Eleven impenetrable particles of unequal masses

Point particles of masses 1, 6, 2, 6, 6, 6, 2, 2, 2, 6 and 2 keep that order in a hard box of length 1. H = −Σ(1/mᵢ)∂ᵢ², and ψ vanishes at every contact, so this is a billiard in an 11-simplex. Bound its ground energy E, in units of π².

Bounds are rounded outwards (lower ones down, upper ones up). Percentages come from the printed bounds.

Equal masses m are free fermions with E = 506/m, and adding mass lowers E, so 253/3 ≤ E ≤ 506.

Let s₀, …, s₁₁ be the gaps. Their product φ is positive, and its local energy Hφ/φ, whose minimum is a lower bound (Barta), is 2/(s₀s₁) + 1/(3s₁s₂) + 1/(s₂s₃) + 1/(3s₃s₄) + 1/(3s₄s₅) + 1/(3s₅s₆) + 1/(s₆s₇) + 1/(s₇s₈) + 1/(s₈s₉) + 1/(3s₉s₁₀) + 1/(s₁₀s₁₁). Apply AM–GM with the weights (8, 2, 6, 2, 3, 2, 5, 4, 5, 2, 6)/45. The resulting monomial is least at s = (8, 10, 8, 8, 5, 5, 7, 9, 9, 7, 8, 6)/90, so π²E ≥ 8×45³/(5¹⁰·6⁶·7¹⁴·8⁴⁴·9¹⁸·10²⁰·12²⁰·18³)^(1/45), or E ≥ 118.5.

Dropping the kinetic energy of every (k + 1)-th particle turns it into a wall that may stand anywhere. A block between walls costs e/length², and by Hölder the blocks together cost at least (Σ∛e)³. Unequal blocks are triangles and tetrahedra, certified by finite elements. Their e and all cube roots are rounded down.

k | frozen particles | blocks' masses and e | cost
1 | 1, 3, 5, 7, 9, 11 | (6) 1/6; (6) 1/6; (6) 1/6; (2) 1/2; (6) 1/6 | (0.550 + 0.550 + 0.550 + 0.793 + 0.550)³ ≥ 26.81
1 | 2, 4, 6, 8, 10 | (1) 1; (2) 1/2; (6) 1/6; (2) 1/2; (2) 1/2; (2) 1/2 | (1 + 0.793 + 0.550 + 0.793 + 0.793 + 0.793)³ ≥ 105.2
2 | 1, 4, 7, 10 | (6, 2) 1.555; (6, 6) 5/6; (2, 2) 5/2; (2) 1/2 | (1.158 + 0.941 + 1.357 + 0.793)³ ≥ 76.71
2 | 2, 5, 8, 11 | (1) 1; (2, 6) 1.555; (6, 2) 1.555; (2, 6) 1.555 | (1 + 1.158 + 1.158 + 1.158)³ ≥ 89.55
2 | 3, 6, 9 | (1, 6) 2.475; (6, 6) 5/6; (2, 2) 5/2; (6, 2) 1.555 | (1.352 + 0.941 + 1.357 + 1.158)³ ≥ 111.1
3 | 1, 5, 9 | (6, 2, 6) 3.514; (6, 2, 2) 5.063; (6, 2) 1.555 | (1.520 + 1.717 + 1.158)³ ≥ 84.89
3 | 2, 6, 10 | (1) 1; (2, 6, 6) 3.665; (2, 2, 2) 7; (2) 1/2 | (1 + 1.541 + 1.912 + 0.793)³ ≥ 144.3
3 | 3, 7, 11 | (1, 6) 2.475; (6, 6, 6) 7/3; (2, 2, 6) 5.063 | (1.352 + 1.326 + 1.717)³ ≥ 84.89
3 | 4, 8 | (1, 6, 2) 7.398; (6, 6, 2) 3.665; (2, 6, 2) 5.418 | (1.948 + 1.541 + 1.756)³ ≥ 144.2

Each particle moves in k of its k + 1 rows, so E ≥ 26.81 + 105.2 ≥ 132.0, E ≥ (76.71 + 89.55 + 111.1)/2 ≥ 138.6 and E ≥ (84.89 + 144.3 + 84.89 + 144.2)/3 ≥ 152.7. From above, try Πsᵃ, with a power a for each gap.

gap | adjacent Σ1/m | a | Σ(1/m)/(2a − 1) | mean s
s₀ | 1 | 7/4 | 2/5 | 4.5/48.5 = 0.093
s₁ | 1 + 1/6 = 7/6 | 7/4 | 7/15 | 4.5/48.5 = 0.093
s₂ | 1/6 + 1/2 = 2/3 | 3/2 | 1/3 | 4/48.5 = 0.082
s₃ | 1/2 + 1/6 = 2/3 | 3/2 | 1/3 | 4/48.5 = 0.082
s₄ | 1/6 + 1/6 = 1/3 | 5/4 | 2/9 | 3.5/48.5 = 0.072
s₅ | 1/6 + 1/6 = 1/3 | 5/4 | 2/9 | 3.5/48.5 = 0.072
s₆ | 1/6 + 1/2 = 2/3 | 3/2 | 1/3 | 4/48.5 = 0.082
s₇ | 1/2 + 1/2 = 1 | 7/4 | 2/5 | 4.5/48.5 = 0.093
s₈ | 1/2 + 1/2 = 1 | 7/4 | 2/5 | 4.5/48.5 = 0.093
s₉ | 1/2 + 1/6 = 2/3 | 3/2 | 1/3 | 4/48.5 = 0.082
s₁₀ | 1/6 + 1/2 = 2/3 | 3/2 | 1/3 | 4/48.5 = 0.082
s₁₁ | 1/2 | 5/4 | 1/3 | 3.5/48.5 = 0.072

With Σ(2a + 1) = 48.5 and the fourth column's sum, Dirichlet's integral gives π²E ≤ 47.5×46.5×(37/9)/4. A polynomial factor improves on it:

degree | terms | E ≤ | excess over 152.7 | time
0 | 1 | 230.1 | 51% | 9 ms
1 | 12 | 228.1 | 49% | 9 ms
2 | 78 | 209.3 | 37% | 20 ms
3 | 364 | 204.7 | 34% | 0.3 s

So 152.7 ≤ E ≤ 204.7, where the lower bound is that of k = 3. The last trial state has the mean gaps (0.093, 0.098, 0.082, 0.082, 0.066, 0.066, 0.083, 0.095, 0.096, 0.083, 0.082, 0.074).